Anticommuting sets for the XY model on a triangle with a tail

Each site has a spin ½ with Pauli matrices X, Y, Z, and a string is a product of these. Enclose the lowest eigenvalue E₀ of
  (a) H = −X₁X₂ − 3X₁X₃ − 3X₂X₃ − X₃X₄ − 3Y₁Y₂ − 3Y₁Y₃ − 3Y₂Y₃ − 3Y₃Y₄
  (b) H = −4X₁X₂ − X₁X₃ − X₂X₃ − X₃X₄ − 3Y₁Y₂ − Y₁Y₃ − Y₂Y₃ − 3Y₃Y₄

Bounds are rounded outwards (lower ones down, upper ones up). Percentages come from the rounded numbers as printed.

(a) Giving each term its own lowest eigenvalue, E₀ ≥ −20. These terms anticommute:
  X₁X₂ with Y₁Y₃, Y₂Y₃
  X₁X₃ with Y₁Y₂, Y₂Y₃, Y₃Y₄
  X₂X₃ with Y₁Y₂, Y₁Y₃, Y₃Y₄
  X₃X₄ with Y₁Y₃, Y₂Y₃
A sum Σ aP of mutually anticommuting strings squares to Σ a², so it is at least −√(Σ a²). Splitting the terms into such groups,
  −X₁X₂ − 3Y₁Y₃ ≥ −√(1 + 9) = −√10
  −3Y₁Y₂ − 3X₂X₃ ≥ −√(9 + 9) = −3√2
  −3X₁X₃ − 3Y₃Y₄ ≥ −√(9 + 9) = −3√2
  −3Y₂Y₃ − X₃X₄ ≥ −√(9 + 1) = −√10
and E₀ ≥ −6√2 − 2√10 ≥ −14.8099.

Putting a = ⟨P⟩ gives Σ⟨P⟩² ≤ 1 on any such set. These inequalities can be added with weights, even where the sets overlap. The weighted sets
  1 × {X₁X₃, Y₁Y₂}
  1 × {X₂X₃, Y₁Y₂}
  2 × {X₂X₃, Y₁Y₃}
  1 × {X₁X₂, Y₂Y₃}
  1 × {X₃X₄, Y₂Y₃}
  2 × {X₁X₃, Y₃Y₄}
add up to ⟨X₁X₂⟩² + 3⟨X₁X₃⟩² + 3⟨X₂X₃⟩² + ⟨X₃X₄⟩² + 2⟨Y₁Y₂⟩² + 2⟨Y₁Y₃⟩² + 2⟨Y₂Y₃⟩² + 2⟨Y₃Y₄⟩² ≤ 8. By Cauchy–Schwarz, with each squared coupling divided by its coefficient in that sum,
  ⟨H⟩² ≤ 8·(1 + 9/3 + 9/3 + 1 + 9/2 + 9/2 + 9/2 + 9/2) = 208,
so E₀ ≥ −4√13 ≥ −14.4223.

For an upper bound, take these blocks side by side (unnormalized, with Z = 1 on ↑):
  i|↑↑↑⟩ + 3|↑↑↓⟩ + 3|↑↓↑⟩ − 3i|↑↓↓⟩ + 3|↓↑↑⟩ − 3i|↓↑↓⟩ − 3i|↓↓↑⟩ − |↓↓↓⟩ on sites 1, 2 and 3, with ⟨X₃⟩ = 0, ⟨Y₃⟩ = −6/7, ⟨X₁X₂⟩ = ⟨X₁X₃⟩ = ⟨X₂X₃⟩ = 3/7, ⟨Y₁Y₂⟩ = ⟨Y₁Y₃⟩ = ⟨Y₂Y₃⟩ = 6/7
  |↑⟩ − i|↓⟩ on site 4, with ⟨X₄⟩ = 0, ⟨Y₄⟩ = −1
A term's mean is the product of its parts' means in the blocks. This gives ⟨H⟩ = −3/7 − 3·(3/7) − 3·(3/7) − 3·(6/7) − 3·(6/7) − 3·(6/7) − 3·(−6/7)·(−1) = −93/7 ≤ −13.2857.

Hence −14.4223 ≤ E₀ ≤ −13.2857, a gap of 8.6% of the trial energy's depth below the spectrum's mean (at 0). Numerically (uncertified) E₀ ≈ −13.7302, so the lower bound has 61% of the slack. In the numerical ground state the sets have Σ⟨P⟩² ≈ 0.92, 0.92, 0.89, 0.92, 0.92, 0.92. Equality in the bound would need, among other things, ⟨X₁X₃⟩ ≈ 0.55, ⟨X₂X₃⟩ ≈ 0.55 and ⟨X₁X₂⟩ ≈ 0.55, where that state has 0.45, 0.45 and 0.49.

(b) Term by term, E₀ ≥ −15. Grouping the terms,
  −4X₁X₂ − Y₁Y₃ ≥ −√(16 + 1) = −√17
  −3Y₁Y₂ − X₁X₃ ≥ −√(9 + 1) = −√10
  −X₂X₃ − 3Y₃Y₄ ≥ −√(1 + 9) = −√10
  −Y₂Y₃ − X₃X₄ ≥ −√(1 + 1) = −√2
and E₀ ≥ −√2 − 2√10 − √17 ≥ −11.8619.

The weighted sets
  6 × {X₂X₃, Y₁Y₂}
  5 × {X₁X₂, Y₁Y₃}
  3 × {X₁X₂, Y₂Y₃}
  2 × {X₃X₄, Y₂Y₃}
  6 × {X₁X₃, Y₃Y₄}
add up to 8⟨X₁X₂⟩² + 6⟨X₁X₃⟩² + 6⟨X₂X₃⟩² + 2⟨X₃X₄⟩² + 6⟨Y₁Y₂⟩² + 5⟨Y₁Y₃⟩² + 5⟨Y₂Y₃⟩² + 6⟨Y₃Y₄⟩² ≤ 22. By Cauchy–Schwarz,
  ⟨H⟩² ≤ 22·(16/8 + 1/6 + 1/6 + 1/2 + 9/6 + 1/5 + 1/5 + 9/6) = 2057/15,
so E₀ ≥ −11.7104.

For an upper bound, start from the state with X₁X₂ = Y₁Y₂ = X₃X₄ = Y₃Y₄ = 1. With c = cos θ and s = sin θ, U = exp(iθG/2) has U†PU = cP + i·sPG if P anticommutes with G. Apply U in turn for
  G = X₁Z₂Y₃, c₁ = 12/13, s₁ = −5/13
  G = X₂Z₃Y₄, c₂ = 24/25, s₂ = 7/25
Only products of the fixed strings have nonzero means in the starting state, so ⟨X₁X₂⟩ = ⟨X₃X₄⟩ = c₁ = 12/13, ⟨X₁X₃⟩ = c₁s₂ = 84/325, ⟨X₂X₃⟩ = s₂ = 7/25, ⟨Y₁Y₂⟩ = ⟨Y₃Y₄⟩ = c₂ = 24/25, ⟨Y₁Y₃⟩ = −s₁c₂ = 24/65, ⟨Y₂Y₃⟩ = −s₁ = 5/13. This gives ⟨H⟩ = −4·(12/13) − 84/325 − 7/25 − 12/13 − 3·(24/25) − 24/65 − 5/13 − 3·(24/25) = −3792/325 ≤ −11.6676.

Hence −11.7104 ≤ E₀ ≤ −11.6676, a gap of 0.37% of the trial energy's depth below the spectrum's mean (at 0). Numerically E₀ ≈ −11.6894, so the upper bound has 51% of the slack. In the ground state the sets have Σ⟨P⟩² ≈ 1.00, 1.00, 1.00, 1.00, 1.00. Equality in the bound would need, among other things, ⟨Y₁Y₃⟩ ≈ 0.38 and ⟨Y₂Y₃⟩ ≈ 0.38, where that state has 0.35 and 0.35.